Moment hierarchy for a compass–Γ-type model on the stacked honeycomb lattice, K = (−1, −1), Γ = −0.3

Spins 1/2 with Pauli matrices σ = (X, Y, Z) sit on the infinite stacked honeycomb lattice (identical layers directly above each other). Its 3D cell has four sites (A1 to A4), and A4(−1,0,0) is A4 shifted by (−1,0,0) cells. Each cell's ten bonds form two symmetry classes:
class 1, K₁ = −1: x-bonds A1–A4, A1–A4(−1,0,0), A1–A4(0,−1,0); y-bonds A2–A3, A2–A3(−1,0,0), A2–A3(0,−1,0) (in a layer, making sheets)
class 2, K₂ = −1: x-bonds A1–A2, A3–A4; y-bonds A1–A2(0,0,1), A3–A4(0,0,−1) (between layers, making chains)
H = Σ K σᵞᵢσᵞⱼ + Γ Σ (σᵅᵢσᵝⱼ + σᵝᵢσᵅⱼ) counts each bond once, with Γ = −0.3. Here γ is the bond's own axis, and α and β are the other two. Bound the ground-state energy per site, e.

Bounds and proved ranges are rounded outwards (lower ends down, upper ends up). Gaps and percentages come from the printed numbers.

Let k₁, k₂ be the means of ⟨σᵞσᵞ⟩ over each class and g₁, g₂ those of ⟨σᵅσᵝ + σᵝσᵅ⟩ over each class. Then e = −1.5 k₁ − k₂ − 0.45 g₁ − 0.3 g₂. A symmetry that permutes the bonds' axes permutes X, Y and Z with them, by a rotation that includes time reversal if the permutation is odd. One bond is diagonal in Bell states, with levels 1, 1, −0.4, −1.6. Term by term, e ≥ −(5/2) × 1.6 = −4.0000.

Any state bounds e from above. These repeat a unit along the given cell vectors, perhaps with commuting or disjoint gates on top, so that interval arithmetic can evaluate them on the infinite lattice.
optimized unit | repeated by | e ≤
four unentangled spins | (1,0,0) (0,1,0) (0,0,1) | −1.7157
four spins with 10 commuting gates exp(−iθSᶻSᶻ), one a bond, in local axes | (1,0,0) (0,1,0) (0,0,1) | −1.8167
one 12-site cluster | (1,0,1) (1,−1,−1) (0,1,−1) | −1.7879
one 16-site cluster joined by four 4-site gates | (1,0,0) (1,−2,0) (0,1,−2) | −1.8344

The matrix ⟨P†Q⟩ over any list of operators is positive semidefinite in every state. A ground state averaged over symmetries keeps its energy, so entries can be equated under translations and 24 point operations, and many vanish or coincide by spin symmetries and time reversal. Optimizing over the remaining entries, or moments, is a semidefinite program, whose dual certificate is verified in interval arithmetic. The list is centred on A1, with 1 included, and reach is the sum of an operator's sites' distances from the centre, in bonds. For example, with A1, A4, A2, A2(0,0,1) as sites 0 to 3, the matrix's real part includes
P \ Q | X₀ | X₁ | X₂ | iZ₀Z₁ | iZ₀Z₂
X₀ | 1 | k₁ | k₂ | (1/2)g₁ | ⟨Y₀Z₂⟩
X₁ | k₁ | 1 | ⟨X₁X₂⟩ | (1/2)g₁ | 0
X₂ | k₂ | ⟨X₁X₂⟩ | 1 | 0 | ⟨Z₀Y₂⟩
iZ₀Z₁ | (1/2)g₁ | (1/2)g₁ | 0 | 1 | ⟨Z₁Z₂⟩
iZ₀Z₂ | ⟨Y₀Z₂⟩ | 0 | ⟨Z₀Y₂⟩ | ⟨Z₁Z₂⟩ | 1

rung | operators added (how many) | moments | e ≥ | relative gap to −1.8344 | uncertified k₁, k₂, g₁, g₂ | seconds
1 | X, Y, Z to reach 1 (18); H's own bond strings to reach 1 (15) | 39 | −2.1346 | 16% | 0.69, 0.51, 0.73, 0.84 | <0.1
2 | X, Y, Z to reach 3 (147); H's own bond strings to reach 3 (75) | 584 | −2.1243 | 16% | 0.71, 0.52, 0.70, 0.77 | 1
3 | other Pauli strings on bonds to reach 1 (30) | 897 | −1.8963 | 3.4% | 0.72, 0.42, 0.54, 0.52 | 2
4 | X, Y, Z to reach 4 (297) | 1233 | −1.8820 | 2.6% | 0.72, 0.41, 0.52, 0.50 | 9

Starting from rung 3's −1.8963, each group of operators is either dropped or extended by one shell, and the extensions' gains were used to choose rung 4:
operators | e ≥ if dropped | next reach (how many) | moments | e ≥ if extended
X, Y, Z | −2.0460 | 4 (297) | 1233 | −1.8820
H's own bond strings | −1.9031 | 5 (225) | 2199 | −1.8959
other Pauli strings on bonds | −2.1243 | 3 (150) | 2421 | −1.8824
Dropping other Pauli strings on bonds costs most, 0.228 or 368% of that rung's gap. Of the extensions that were run, that of X, Y, Z gains most, 0.0143 or 23% of that rung's gap.

Rung 4 raises the −4.0000 found by hand to −1.8820, with a separate certificate that isn't printed. So −1.8820 ≤ e ≤ −1.8344, which is 0.1187 to 0.1663 below the unentangled state's −1.7157. Diagonalizing 16 sites with periods (1,0,1) (1,0,−1) (1,−2,0) gives an uncertified −1.8543. Minimizing and maximizing a mean under rung 3 and e ≤ −1.8344 bounds it too.
symmetry-averaged mean | rung 4, uncertified | best trial state | proved range
k₁ | 0.723 | 0.746 | 0.528 to 0.886
k₂ | 0.413 | 0.378 | 0.240 to 0.552
g₁ | 0.520 | 0.426 | not run
g₂ | 0.501 | 0.487 | 0.100 to 0.865

At other values of Γ, rung 3 and a state with commuting gates, its repeating unit and angles chosen afresh for each row, give these bounds, beside the rung's uncertified means:
Γ | e ≥ | e ≤ | relative gap | k₁ | k₂ | g₁ | g₂
−0.9 | −3.0096 | −2.8004 | 7.5% | 0.46 | 0.42 | 0.86 | 0.82
−0.7 | −2.5971 | −2.4221 | 7.2% | 0.51 | 0.43 | 0.81 | 0.79
−0.5 | −2.2152 | −2.0824 | 6.4% | 0.59 | 0.44 | 0.72 | 0.71
−0.1 | −1.7163 | −1.6751 | 2.5% | 0.86 | 0.39 | 0.18 | 0.15
0.1 | −1.7163 | −1.6751 | 2.5% | 0.86 | 0.39 | −0.18 | −0.15
0.5 | −2.2152 | −2.0824 | 6.4% | 0.59 | 0.44 | −0.72 | −0.71